Moment hierarchy for the spin-3/2 Heisenberg model on the staggered dimer square lattice, J = (1, 0.8, 0.5)

Spins 3/2 sit on the infinite staggered dimer square lattice. Its 2D cell has two sites (A1, A2), and A2(−1,1) is A2 shifted by (−1,1) cells. Each cell's four bonds form three symmetry classes:
class 1, J₁ = 1: A1–A2 (making dimers)
class 2, J₂ = 0.8: A1–A2(−1,1) (making dimers)
class 3, J₃ = 0.5: A1–A2(−1,0), A1–A2(0,1) (making chains)
H = Σ J Sᵢ·Sⱼ counts each bond once, with ħ = 1. Bound the ground-state energy per site, e.

Bounds and proved ranges are rounded outwards (lower ends down, upper ends up), and a tiny safety margin can shift even round values. Gaps and percentages come from the printed numbers.

Let c₁, c₂, c₃ be the means of ⟨S·S⟩ over each class. Then e = 0.5 c₁ + 0.4 c₂ + 0.5 c₃. Squares give a first bound. Their four-spin terms cancel by S×S = iS, and an unbonded pair is given its extreme S·S.
Let S be A1's spin, and L₁ the spin of A2, L₂ the spin of A2(−1,1) and L₃ the sum over A2(−1,0), A2(0,1). For U = −4.9 S − 1.5 L₁ − 1.2 L₂ − 0.7 L₃ + iS×(L₁ + 0.8 L₂ + 0.5 L₃) and V = 7.3 + S·(L₁ + 0.8 L₂ + 0.5 L₃),
  0 ≤ U†·U + V² = 143.3275 + 35.1 S·L₁ + 28.72 S·L₂ + 18.11 S·L₃ + 6L₁² + 9.6 L₁·L₂ + 5.85 L₁·L₃ + 3.84 L₂² + 4.68 L₂·L₃ + 1.4275 L₃².
On average S·L₁ = c₁, S·L₂ = c₂, S·L₃ = 2c₃, L₁² = 3.75, L₁·L₂ ≤ 2.25, L₁·L₃ ≤ 4.5, L₂² = 3.75, L₂·L₃ ≤ 4.5 and L₃² ≤ 12, so 35.1 c₁ + 28.72 c₂ + 36.22 c₃ ≥ −266.3425.
Multiplying by 0.0138 gives e ≥ −3.67553 + R, with the remainder R = 0.01562 c₁ + 0.00367 c₂ + 0.00017 c₃ (rounded away from zero). Since c₁ ≥ −15/4, c₂ ≥ −15/4 and c₃ ≥ −15/4, R ≥ −0.07298. So e ≥ −3.7486.

Any state bounds e from above. These repeat a unit along the given cell vectors, perhaps with commuting or disjoint gates on top, so that interval arithmetic can evaluate them on the infinite lattice.
optimized unit | repeated by | e ≤
two unentangled spins | (1,0) (0,1) | −3.15 + 10⁻⁶
two spins with 4 commuting gates exp(−iθSᶻSᶻ), one a bond, in local axes | (1,0) (0,1) | −3.4517
one 8-site cluster | (2,−2) (1,1) | −3.3903
one 8-site cluster joined by three 2-site gates | (2,−2) (1,1) | −3.4563

The matrix ⟨P†Q⟩ over any list of operators is positive semidefinite in every state. A ground state averaged over symmetries keeps its energy, so entries can be equated under translations and 4 point operations, and many vanish or coincide by spin symmetries and time reversal. Optimizing over the remaining entries, or moments, is a semidefinite program, whose dual certificate is verified in interval arithmetic. The list is centred on A1, with 1 included, and reach is the sum of an operator's sites' distances from the centre, in bonds. For example, with A1, A2, A2(−1,1) as sites 0 to 2, the matrix's real part, summed over components, includes
P \ Q | S₀ | S₁ | S₂ | iS₀×S₁ | iS₀×S₂
S₀ | 15/4 | c₁ | c₂ | −c₁ | −c₂
S₁ | c₁ | 15/4 | ⟨S₁·S₂⟩ | c₁ | 0
S₂ | c₂ | ⟨S₁·S₂⟩ | 15/4 | 0 | c₂
iS₀×S₁ | −c₁ | c₁ | 0 | 225/16 − c₁ − ⟨(S₀·S₁)²⟩ | (15/4)⟨S₁·S₂⟩ − Re⟨(S₀·S₁)(S₀·S₂)⟩
iS₀×S₂ | −c₂ | 0 | c₂ | (15/4)⟨S₁·S₂⟩ − Re⟨(S₀·S₁)(S₀·S₂)⟩ | 225/16 − c₂ − ⟨(S₀·S₂)²⟩

rung | operators added (how many) | moments | e ≥ | relative gap to −3.4563 | uncertified c₁, c₂, c₃ | seconds
1 | Sᵢ to reach 1 (5) | 6 | −5.2501 | 52% | −3.75, −3.75, −3.75 | <0.1
2 | Sᵢ to reach 4 (41) | 60 | −5.2501 | 52% | −3.75, −3.75, −3.75 | <0.1
3 | Sᵢ·Sⱼ on bonds to reach 5 (36) | 143 | −5.2501 | 52% | −3.75, −3.75, −3.75 | <0.1
4 | Sᵢ×Sⱼ on bonds to reach 5 (36) | 292 | −3.5996 | 4.1% | −2.75, −2.59, −2.38 | 0.1
5 | rank-2 SᵢSⱼ on bonds to reach 5 (36) | 292 | −3.5996 | 4.1% | −2.75, −2.59, −2.38 | 0.1
6 | products of spins two steps apart to reach 2 (42) | 647 | −3.5737 | 3.4% | −2.73, −2.59, −2.35 | 0.3
7 | three-spin products to reach 3 (72) | 1281 | −3.5618 | 3.1% | −2.73, −2.57, −2.34 | 1
8 | Sᵢ to reach 8 (145); Sᵢ·Sⱼ on bonds to reach 13 (196); Sᵢ×Sⱼ on bonds to reach 13 (196); rank-2 SᵢSⱼ on bonds to reach 13 (196); products of spins two steps apart to reach 6 (282); three-spin products to reach 4 (88) | 6947 | −3.5417 | 2.5% | −2.71, −2.56, −2.33 | 170
Rank 2 is the symmetric traceless part of the tensor product, and pairs two steps apart get all three products. Three-spin products live on connected triples, as Sᵢ(Sⱼ·Sₖ) and Sᵢ·(Sⱼ×Sₖ). The levels of a two-arm star require 2c₃ ≥ −6, but rungs 1, 2 and 3 have −7.50, −7.50 and −7.50. Rung 4 has −4.76.

Starting from rung 7's −3.5618, each group of operators is either dropped or extended by one shell, and the extensions' gains were used to choose rung 8:
operators | e ≥ if dropped | next reach (how many) | moments | e ≥ if extended
Sᵢ | −3.6069 | 5 (61) | 1525 | −3.5548
Sᵢ·Sⱼ on bonds | −3.5672 | 7 (64) | 1423 | −3.5617
Sᵢ×Sⱼ on bonds | −3.5964 | 7 (64) | 1563 | −3.5536
rank-2 SᵢSⱼ on bonds | −3.5618 | 7 (64) | 1705 | −3.5618
products of spins two steps apart | −3.5684 | 4 (138) | 1869 | −3.5600
three-spin products | −3.5737 | 4 (88) | 1503 | −3.5616
Dropping Sᵢ costs most, 0.0451 or 43% of that rung's gap. Of the extensions that were run, that of Sᵢ×Sⱼ on bonds gains most, 0.0082 or 7.8% of that rung's gap.

Rung 8 raises the −3.7486 worked out above to −3.5417, with a separate certificate that isn't printed. So −3.5417 ≤ e ≤ −3.4563, which is 0.3063 to 0.3917 below the unentangled state's −3.15. Quantum Monte Carlo on 968 sites at temperature 1/20 gives an uncertified −3.5252 ± 0.0008, 19% of the way from the lower bound to the upper. Minimizing and maximizing a mean under rung 7 and e ≤ −3.4563 bounds it too.
symmetry-averaged mean | rung 8, uncertified | best trial state | proved range
c₁ | −2.713 | −2.709 | −3.108 to −2.225
c₂ | −2.556 | −2.556 | −2.988 to −2.017
c₃ | −2.326 | −2.159 | −2.633 to −1.855
S·S on A1–A1(1,0) (2 steps) | 2.058 | not run | 1.691 to 2.230
S·S on A1–A1(1,1) (2 steps) | 1.924 | not run | 0.988 to 2.227
S·S on A1–A2(1,0) (3 steps) | −1.978 | not run | −2.442 to −1.330
S·S on A1–A2(−2,0) (3 steps) | −1.917 | not run | not run
S·S on A1–A1(2,0) (4 steps) | 1.881 | not run | not run

At other values of J₃, rung 7 and a state with commuting gates, its repeating unit and angles chosen afresh for each row, give these bounds, beside the rung's uncertified means:
J₃ | e ≥ | e ≤ | relative gap | c₁ | c₂ | c₃ | S·S on A1–A1(1,0)
−0.1 | −2.7143 | −2.5838 | 5.1% | −2.95 | −2.70 | 1.57 | −1.59
0.1 | −2.7188 | −2.5870 | 5.1% | −2.95 | −2.70 | −1.66 | 1.60
0.3 | −3.1105 | −3.0038 | 3.6% | −2.82 | −2.63 | −2.15 | 1.97
0.7 | −4.0413 | −3.9205 | 3.1% | −2.65 | −2.51 | −2.45 | 2.11
0.9 | −4.5382 | −4.4036 | 3.1% | −2.58 | −2.46 | −2.52 | 2.12
1.3 | −5.5646 | −5.3972 | 3.1% | −2.46 | −2.37 | −2.61 | 2.10